Ground-state bootstrap of a loop of three Josephson junctions

Superconducting islands 1 and 2 and the ground, 0, are joined by the junctions 1–0, 1–2 (area 0.5, flux phase π/2) and 2–0. A junction of the default area, 1, has capacitance C and Josephson energy 1, in units of e²/2C. A further capacitance C joins each of 1–0 and 2–0. H = 4nᵀc⁻¹n + V, where c is the capacitance matrix in units of C, nⱼ = −i ∂/∂φⱼ counts Cooper pairs, with no cut-off, and
  V = −cos φ₁ − cos φ₂ + 0.5 sin(φ₁ − φ₂).
Bound the ground energy E₀ on both sides.

Bounds, including derived ones, are rounded outwards (lower ones down, upper ones up). Gaps and growth factors come from the printed numbers, and keep two significant digits.

Here c = [2.5, −0.5; −0.5, 2.5], so the charging energy is (5n₁² + 2n₁n₂ + 5n₂²)/3. The ground state is invariant under (φ₁, φ₂) → (−φ₂, −φ₁). For an angle θ, write i[H, θ] = 2κm with [θ, m] = i, and V′ = i[m, V]. The stationarity of m sin tθ is the recursion 2κt⟨m cos tθ m⟩ = ⟨V′ sin tθ⟩ − ½κt³⟨cos tθ⟩. For instance, at t = 1:
  θ = φ₁: κ = 5/3, m = n₁ + 0.2n₂, V′ = sin φ₁ + 0.2 sin φ₂ + 0.4 cos(φ₁ − φ₂)
    ⟨m cos θ m⟩ = 0.15 − 0.25⟨cos φ₁⟩ + 0.06⟨sin φ₂⟩ − 0.15⟨cos 2φ₁⟩ − 0.03⟨cos(φ₁ + φ₂)⟩ + 0.03⟨cos(φ₁ − φ₂)⟩ + 0.06⟨sin(2φ₁ − φ₂)⟩
  θ = φ₁ − φ₂: κ = 8/3, m = 0.5n₁ − 0.5n₂, V′ = 0.5 sin φ₁ − 0.5 sin φ₂ + 0.5 cos(φ₁ − φ₂)
    ⟨m cos θ m⟩ = (3⟨cos φ₁⟩ + 3⟨cos φ₂⟩ − 16⟨cos(φ₁ − φ₂)⟩ − 3⟨cos(2φ₁ − φ₂)⟩ − 3⟨cos(φ₁ − 2φ₂)⟩ + 3⟨sin(2φ₁ − 2φ₂)⟩)/64

For a real periodic F, H is the local energy ε = (H exp F)/exp F plus a positive form in the operators ∂ⱼ − ∂ⱼF. Take
  F = 0.36 cos φ₁ + 0.36 cos φ₂ − 0.15 sin(φ₁ − φ₂)
  ∂₁F = −0.36 sin φ₁ − 0.15 cos(φ₁ − φ₂)
  ∂₂F = −0.36 sin φ₂ + 0.15 cos(φ₁ − φ₂)
  ε = −0.246 − 0.4 cos φ₁ + 0.072 sin φ₁ − 0.4 cos φ₂ − 0.072 sin φ₂ + 0.108 cos 2φ₁ + 0.0432 cos(φ₁ + φ₂) − 0.0432 cos(φ₁ − φ₂) + 0.1 sin(φ₁ − φ₂) + 0.108 cos 2φ₂ − 0.072 sin(2φ₁ − φ₂) − 0.072 sin(φ₁ − 2φ₂) − 0.03 cos(2φ₁ − 2φ₂)
A sum of squares proves ε ≥ −0.9, so E₀ ≥ −0.9. With more harmonics,
  F = 0.48 cos φ₁ + 0.48 cos φ₂ − 0.02 cos 2φ₁ − 0.14 sin(φ₁ − φ₂) − 0.02 cos 2φ₂ + 0.01 sin(φ₁ − 2φ₂)
  ε = (−24789 − 10080 cos φ₁ + 5448 sin φ₁ − 9744 cos φ₂ − 5376 sin φ₂ + 3520 cos 2φ₁ + 4608 cos(φ₁ + φ₂) − 4608 cos(φ₁ − φ₂) + 6736 sin(φ₁ − φ₂) + 3520 cos 2φ₂ + 288 sin 2φ₂ − 1920 cos 3φ₁ − 384 cos(2φ₁ + φ₂) + 384 cos(2φ₁ − φ₂) − 5376 sin(2φ₁ − φ₂) − 384 cos(φ₁ + 2φ₂) − 24 sin(φ₁ + 2φ₂) + 384 cos(φ₁ − 2φ₂) − 1176 sin(φ₁ − 2φ₂) − 1920 cos 3φ₂ + 80 cos 4φ₁ + 448 sin(3φ₁ − φ₂) + 32 cos(2φ₁ + 2φ₂) − 1600 cos(2φ₁ − 2φ₂) + 288 sin(2φ₁ − 2φ₂) + 1312 sin(φ₁ − 3φ₂) + 80 cos 4φ₂ − 24 sin(3φ₁ − 2φ₂) + 336 cos(2φ₁ − 3φ₂) − 72 sin(φ₁ − 4φ₂) − 21 cos(2φ₁ − 4φ₂))/60000
Now ε ≥ −0.8, so E₀ ≥ −0.8.

At level L, an operator O combines products of up to L of V's exponentials, and of up to L − 1 with one nⱼ. Every state has ⟨O†O⟩ ≥ 0, and the ground state is stationary and has ⟨O†[H, O]⟩ ≥ 0 too. The least and greatest ⟨H⟩ that they allow bound E₀, by exactly checked semidefinite duals. The gap is from the lower bound to the best trial energy, relative to the energy gained from V, −E₀ ≈ 0.581.

L | operators | lower, from ⟨O†O⟩ alone | lower | upper | gap | seconds
1 | 9 | −0.804 | −0.688 | none | 0.18 | 0.08
2 | 33 | −0.598 | −0.58180 | −0.047 | 7.3×10⁻⁴ | 0.5
3 | 75 | −0.58215 | −0.58137817 | −0.280 | 3.1×10⁻⁷ | 4

Trial states give E₀ ≤ −0.554 (a product state) and E₀ ≤ −0.58137799 (all |nⱼ| ≤ 15). The bootstrap's upper bound can't pass about −0.39, the ground energy with n shifted by (0.5, 0.5), whose commutators are the same. With constraints left out at level 2:

restriction | lower | distance from the best trial energy grows by
only multiples of one term's angle | −0.5830 | ×3.8
⟨O†[H, O]⟩ ≥ 0 only at level 1, stationarity kept | −0.595 | ×32
no product of two exponentials | −0.607 | ×61
no new operator uses φ₁ or φ₂ | −0.662 | ×190
no new operator uses φ₁ − φ₂ | −0.5874 | ×14

The constraints bound other means too. The last two columns are uncertified.

mean of | certified at level 2, with ⟨H⟩ ≤ the trial energy | an optimum of ⟨O†O⟩ ≥ 0 at level 1 | product state
cos φ₁ | [0.471, 0.485] | 0.55 | 0.48
sin(φ₁ − φ₂) | [−0.2073, −0.2007] | −0.26 | −0.11
n₁² | [0.1431, 0.1518] | 0.13 | 0.14
n₁n₂ | [−0.0227, −0.0208] | −0.021 | 0 within 10⁻⁴
cos(φ₁ − φ₂) | [0.232, 0.247] | 0.34 | 0.22

O = −0.7 cos φ₁ − sin φ₁ + 0.7 cos φ₂ − sin φ₂ has zero mean, ⟨O[H, O]⟩ ≤ 2.916 and ⟨O²⟩ ≥ 1.467, so E₁ − E₀ ≤ 1.988 (diagonalization gives 1.812). With a flux phase of 0 on junction 1–2 instead, level 2 and a trial state put E₀ in [−0.69223, −0.69148], lower by at least 0.110. With a flux phase of π on junction 1–2 instead, level 2 and a trial state put E₀ in [−0.45148, −0.45127], higher by at least 0.129. Second-order perturbation theory gives −0.6469, which is provably too low. The harmonic approximation min V + ½Σω, with min V ≈ −2.2018 and ω ≈ 1.929, 2.073, gives −0.2008, which is provably too high.